Temple's inequality by Wick ordering in two dimensions

(a) A particle in two dimensions has H = −∇² + V with V = x⁴/4 − x²y²/4 + y⁴ + x² (ħ²/2m = 1). E₀ is its lowest energy. Enclose E₀ from the mean and variance of H in a Gaussian.
(b) As in (a), with V = x⁴/4 − x²y²/4 + y⁴ + x² + y².
(c) As in (a), with V = x⁴/4 − x²y²/4 + y⁴ + x² + 4y².

Bounds are rounded outwards (lower ones down, upper ones up), and energy variances are rounded up. Gaps and percentages come from the rounded numbers as printed.

(a) The ground state is unchanged by every reversal of coordinates that keeps V; let E₁ be the next such level. With V₀ = 16x²/9 + 16y²/9,
  V − V₀ = (1/4)(x² − y²/2 − 14/9)² + (15/16)(y² − 52/45)² − 752/405
V₀'s first such excited state is the one that grows as x² times its Gaussian, at 4/3 + 4/3 + 8/3 + 8/3 = 8, so E₁ ≥ 8 − 752/405 > 61/10 = ρ. If E₁ ≥ ρ, then (H − E₀)(H − ρ) ≥ 0, so a state of mean energy η < ρ and variance σ² gives Temple's bounds η − σ²/(ρ − η) ≤ E₀ ≤ η.

If a Gaussian φ² gives x the variance α, the Wick powers :x²: = x² − α, :x³: = x³ − 3αx and :x⁴: = x⁴ − 6αx² + 3α² are orthogonal, with ⟨(:xⁿ:)²⟩ = n!αⁿ. Mixed powers are their products. In them, the constant term of Hφ/φ is η and the rest gives σ².

Take φ = e^(−x²/2 − y²), with variances (1/2, 1/4). Then
  Hφ/φ = x⁴/4 − x²y²/4 + y⁴ − 4y² + 3
    = (1/4):x⁴: − (1/4):x²y²: + :y⁴: + (11/16):x²: − (21/8):y²: + 75/32
  σ² = (1/4)²(3/2) + (1/4)²(1/16) + (3/32) + (11/16)²(1/2) + (21/8)²(1/8) ≤ 1.29
with 67% of that from :y²:. So η = 75/32 and E₀ ≥ 75/32 − 1.29/(61/10 − 75/32) > 2.000.

Take φ = e^(−5x²/8 − 3y²/4), with variances (2/5, 1/3). Then
  Hφ/φ = x⁴/4 − x²y²/4 + y⁴ − 9x²/16 − 9y²/4 + 11/4
    = (1/4):x⁴: − (1/4):x²y²: + :y⁴: − (11/240):x²: − (7/20):y²: + 439/200
  σ² = (1/4)²(384/625) + (1/4)²(16/225) + (8/27) + (11/240)²(8/25) + (7/20)²(2/9) ≤ 0.368
with 81% of that from :y⁴:. So η = 439/200 and E₀ ≥ 439/200 − 0.368/(61/10 − 439/200) > 2.100.

So 2.100 ≤ E₀ ≤ 2.195, a gap of 4.4% of the zero-point energy. Numerically (uncertified) E₀ ≈ 2.1649. On the same scale the lower bounds 2.000 and 2.100 miss it by 7.6% and 3.0%, and the upper bounds 2.344 and 2.195 by 8.3% and 1.4%.

(b) With V₀ = 9x²/4 + 9y²/4,
  V − V₀ = (1/4)(x² − y²/2 − 5/2)² + (15/16)(y² − 1)² − 5/2
V₀'s first such excited state is the one that grows as x² times its Gaussian, at 3/2 + 3/2 + 3 + 3 = 9, so E₁ ≥ 9 − 5/2 = 13/2 = ρ.

Take φ = e^(−x²/2 − y²), with variances (1/2, 1/4). Then
  Hφ/φ = x⁴/4 − x²y²/4 + y⁴ − 3y² + 3
    = (1/4):x⁴: − (1/4):x²y²: + :y⁴: + (11/16):x²: − (13/8):y²: + 83/32
  σ² = (1/4)²(3/2) + (1/4)²(1/16) + (3/32) + (11/16)²(1/2) + (13/8)²(1/8) ≤ 0.758
with 44% of that from :y²:. So η = 83/32 and E₀ ≥ 83/32 − 0.758/(13/2 − 83/32) > 2.399.

Take φ = e^(−5x²/8 − 7y²/8), with variances (2/5, 2/7). Then
  Hφ/φ = x⁴/4 − x²y²/4 + y⁴ − 9x²/16 − 33y²/16 + 3
    = (1/4):x⁴: − (1/4):x²y²: + :y⁴: − (19/560):x²: − (251/560):y²: + 6179/2450
  σ² = (1/4)²(384/625) + (1/4)²(64/1225) + (384/2401) + (19/560)²(8/25) + (251/560)²(8/49) ≤ 0.235
with 68% of that from :y⁴:. So η = 6179/2450 and E₀ ≥ 6179/2450 − 0.235/(13/2 − 6179/2450) > 2.462.

So 2.462 ≤ E₀ ≤ 2.523, a gap of 2.4% of the zero-point energy. Numerically (uncertified) E₀ ≈ 2.5029. On the same scale the lower bounds 2.399 and 2.462 miss it by 4.2% and 1.6%, and the upper bounds 2.594 and 2.523 by 3.6% and 0.80%.

(c) With V₀ = 9x²/4 + 4y²,
  V − V₀ = (1/4)(x² − y²/2 − 5/2)² + (15/16)(y² − 1/3)² − 5/3
V₀'s first such excited state is the one that grows as x² times its Gaussian, at 3/2 + 2 + 3 + 3 = 19/2, so E₁ ≥ 19/2 − 5/3 = 47/6 = ρ.

Take φ = e^(−3x²/4 − 5y²/4), with variances (1/3, 1/5). Then
  Hφ/φ = x⁴/4 − x²y²/4 + y⁴ − 5x²/4 − 9y²/4 + 4
    = (1/4):x⁴: − (1/4):x²y²: + :y⁴: − (4/5):x²: − (17/15):y²: + 83/25
  σ² = (1/4)²(8/27) + (1/4)²(4/225) + (24/625) + (4/5)²(2/9) + (17/15)²(2/25) ≤ 0.304
with 47% of that from :x²:. So η = 83/25 and E₀ ≥ 83/25 − 0.304/(47/6 − 83/25) = 55051/16925 > 3.2526.

Take φ = e^(−5x²/8 − 9y²/8), with variances (2/5, 2/9). Then
  Hφ/φ = x⁴/4 − x²y²/4 + y⁴ − 9x²/16 − 17y²/16 + 7/2
    = (1/4):x⁴: − (1/4):x²y²: + :y⁴: − (13/720):x²: + (41/240):y²: + 8869/2700
  σ² = (1/4)²(384/625) + (1/4)²(64/2025) + (128/2187) + (13/720)²(8/25) + (41/240)²(8/81) ≤ 0.102
with 57% of that from :y⁴:. So η = 8869/2700 and E₀ ≥ 8869/2700 − 0.102/(47/6 − 8869/2700) > 3.2623.

So 3.2623 ≤ E₀ ≤ 3.2849, a gap of 0.69% of the zero-point energy. Numerically (uncertified) E₀ ≈ 3.27854. On the same scale the lower bounds 3.2526 and 3.2623 miss it by 0.79% and 0.50%, and the upper bounds 3.3200 and 3.2849 by 1.3% and 0.19%.